Moment hierarchy for the spin-1/2 Heisenberg model on the triangle-decorated square-octagon lattice, J = (1, 1, 1, 1)

Spins 1/2 sit on the infinite square-octagon lattice with an extra site joined to both ends of every bond. Its 2D cell has ten sites (A1 to A4, B1 to B4, C1, C2), and A4(0,−1) is A4 shifted by (0,−1) cells. Each cell's 18 bonds form four symmetry classes:
class 1, J₁ = 1: A1–A2, A1–A3, A2–A4, A3–A4 (original bonds, making squares)
class 2, J₂ = 1: A1–B1, A1–B4, A2–B1, A2–B3, A3–B2, A3–B4, A4–B2, A4–B3 (making octagons)
class 3, J₃ = 1: A1–A4(0,−1), A2–A3(−1,0) (original bonds, making dimers)
class 4, J₄ = 1: A1–C1, A2–C2, A3–C2(1,0), A4–C1(0,1) (making three-site paths)
H = Σ J Sᵢ·Sⱼ counts each bond once, with ħ = 1. Bound the ground-state energy per site, e.

Bounds and proved ranges are rounded outwards (lower ends down, upper ends up), and a tiny safety margin can shift even round values. Gaps and percentages come from the printed numbers.

Let c₁, c₂, c₃, c₄ be the means of ⟨S·S⟩ over each class. Then e = 0.4 c₁ + 0.8 c₂ + 0.2 c₃ + 0.4 c₄. Adding angular momenta shows c₃ + 2c₄ ≥ −3/4 on a triangle (A1, C1, A4(0,−1)) and c₁ + 2c₂ ≥ −3/4 on a triangle (A1, A2, B1). Multiplying by 0.2 and 0.4 and summing gives e ≥ −0.4500.

Any state bounds e from above. These repeat a unit along the given cell vectors, perhaps with commuting or disjoint gates on top, so that interval arithmetic can evaluate them on the infinite lattice.
optimized unit | repeated by | e ≤
20 unentangled spins | (1,1) (1,−1) | −0.225 + 10⁻⁶
ten spins with 18 commuting gates exp(−iθSᶻSᶻ), one a bond, in local axes | (1,0) (0,1) | −0.3601
two 10-site clusters | (1,1) (1,−1) | −0.3875
one 10-site cluster joined by two 4-site gates | (1,0) (0,1) | −0.3944

The matrix ⟨P†Q⟩ over any list of operators is positive semidefinite in every state. A ground state averaged over symmetries keeps its energy, so entries can be equated under translations and 8 point operations, and many vanish or coincide by spin symmetries and time reversal. Optimizing over the remaining entries, or moments, is a semidefinite program, whose dual certificate is verified in interval arithmetic. Lists are centred on A1, B1 and C1, with 1 included, and reach is the sum of an operator's sites' distances from the centre, in bonds. For example, with A1, A2, B1 as sites 0 to 2, the matrix's real part, summed over components, includes
P \ Q | S₀ | S₁ | S₂ | iS₀×S₁ | iS₀×S₂
S₀ | 3/4 | c₁ | c₂ | −c₁ | −c₂
S₁ | c₁ | 3/4 | c₂ | c₁ | 0
S₂ | c₂ | c₂ | 3/4 | 0 | c₂
iS₀×S₁ | −c₁ | c₁ | 0 | 3/8 − (1/2)c₁ | (1/2)c₂
iS₀×S₂ | −c₂ | 0 | c₂ | (1/2)c₂ | 3/8 − (1/2)c₂

rung | operators added (how many at each centre) | moments | e ≥ | relative gap to −0.3944 | uncertified c₁, c₂, c₃, c₄ | seconds
1 | Sᵢ to reach 1 (7+3+3) | 11 | −0.6751 | 71% | −0.37, −0.38, −0.37, −0.38 | <0.1
2 | Sᵢ to reach 3 (35+24+25) | 92 | −0.6751 | 71% | −0.38, −0.37, −0.38, −0.38 | <0.1
3 | Sᵢ·Sⱼ on bonds to reach 4 (27+16+15) | 173 | −0.4501 | 14% | −0.17, −0.29, −0.17, −0.29 | <0.1
4 | Sᵢ×Sⱼ on bonds to reach 4 (27+16+15) | 334 | −0.4501 | 14% | −0.11, −0.32, −0.10, −0.32 | 0.1
5 | rank-2 SᵢSⱼ on bonds to reach 4 (27+16+15) | 334 | −0.4501 | 14% | −0.10, −0.32, −0.10, −0.32 | 0.2
6 | products of spins two steps apart to reach 2 (69+24+24) | 822 | −0.4291 | 8.8% | −0.06, −0.33, −0.06, −0.33 | 0.6
7 | three-spin products to reach 3 (108+36+36) | 1253 | −0.4125 | 4.6% | −0.03, −0.33, −0.03, −0.33 | 2
8 | products of spins two steps apart to reach 5 (273+174+174) | 4237 | −0.4105 | 4.1% | −0.02, −0.33, −0.02, −0.33 | 25
Rank 2 is the symmetric traceless part of the tensor product, and pairs two steps apart get all three products. Three-spin products live on connected triples, as Sᵢ(Sⱼ·Sₖ) and Sᵢ·(Sⱼ×Sₖ). The levels of a five-arm star require 2c₁ + 2c₂ + c₄ ≥ −1.75, but rungs 1 and 2 have −1.88 and −1.88. Rung 3 has −1.21.

Starting from rung 7's −0.4125, each group of operators is either dropped or extended by one shell, and the extensions' gains were used to choose rung 8:
operators | e ≥ if dropped | next reach (how many) | moments | e ≥ if extended
Sᵢ | −0.4127 | 4 (61+46+45) | 1912 | −0.4125
Sᵢ·Sⱼ on bonds | −0.4135 | 5 (45+30+31) | 1476 | −0.4123
Sᵢ×Sⱼ on bonds | −0.4127 | 5 (45+30+31) | 1697 | −0.4124
rank-2 SᵢSⱼ on bonds | −0.4125 | 5 (45+30+31) | 1920 | −0.4125
products of spins two steps apart | −0.4137 | 3 (111+48+48) | 1706 | −0.4113
three-spin products | −0.4291 | 4 (160+68+68) | 3030 | −0.4112
Dropping three-spin products costs most, 0.0166 or 92% of that rung's gap. Adding Sᵢ·Sⱼ on bonds gained 0.225 at first, but only 0.001 of that is lost by dropping them now.

Rung 8 raises the −0.4500 worked out above to −0.4105, with a separate certificate that isn't printed. So −0.4105 ≤ e ≤ −0.3944, which is 0.1694 to 0.1855 below the unentangled state's −0.225. Diagonalizing 20 sites with periods (1,1) (1,−1) gives an uncertified −0.4013. Minimizing and maximizing a mean under rung 7 and e ≤ −0.3944 bounds it too.
symmetry-averaged mean | rung 8, uncertified | best trial state | proved range
c₁ | −0.022 | 0.042 | −0.257 to 0.149
c₂ | −0.331 | −0.352 | −0.419 to −0.195
c₃ | −0.020 | 0.040 | not run
c₄ | −0.332 | −0.344 | −0.461 to −0.142
S·S on A1–A4 (2 steps) | 0.029 | not run | −0.276 to 0.211
S·S on A1–B2 (2 steps) | −0.013 | not run | −0.192 to 0.173
S·S on A1–C1(0,1) (3 steps) | −0.048 | not run | ≥ −0.392
S·S on A1–B1(1,0) (3 steps) | −0.050 | not run | not run
S·S on A1–A4(1,−1) (4 steps) | 0.037 | not run | not run

At other values of J₄, rung 7 and a state with commuting gates, its repeating unit and angles chosen afresh for each row, give these bounds, beside the rung's uncertified means:
J₄ | e ≥ | e ≤ | relative gap | c₁ | c₂ | c₃ | c₄ | S·S on A1–A4
0.25 | −0.3558 | −0.3031 | 17% | −0.01 | −0.34 | −0.38 | −0.07 | 0.03
0.5 | −0.3659 | −0.3126 | 17% | −0.02 | −0.33 | −0.31 | −0.14 | 0.03
0.75 | −0.3843 | −0.3350 | 15% | −0.03 | −0.33 | −0.19 | −0.23 | 0.04
1.25 | −0.4487 | −0.3936 | 14% | −0.03 | −0.32 | 0.08 | −0.39 | 0.03
1.5 | −0.4898 | −0.4306 | 14% | −0.03 | −0.31 | 0.13 | −0.43 | 0.03
2 | −0.5786 | −0.5098 | 13% | −0.04 | −0.29 | 0.18 | −0.46 | 0.01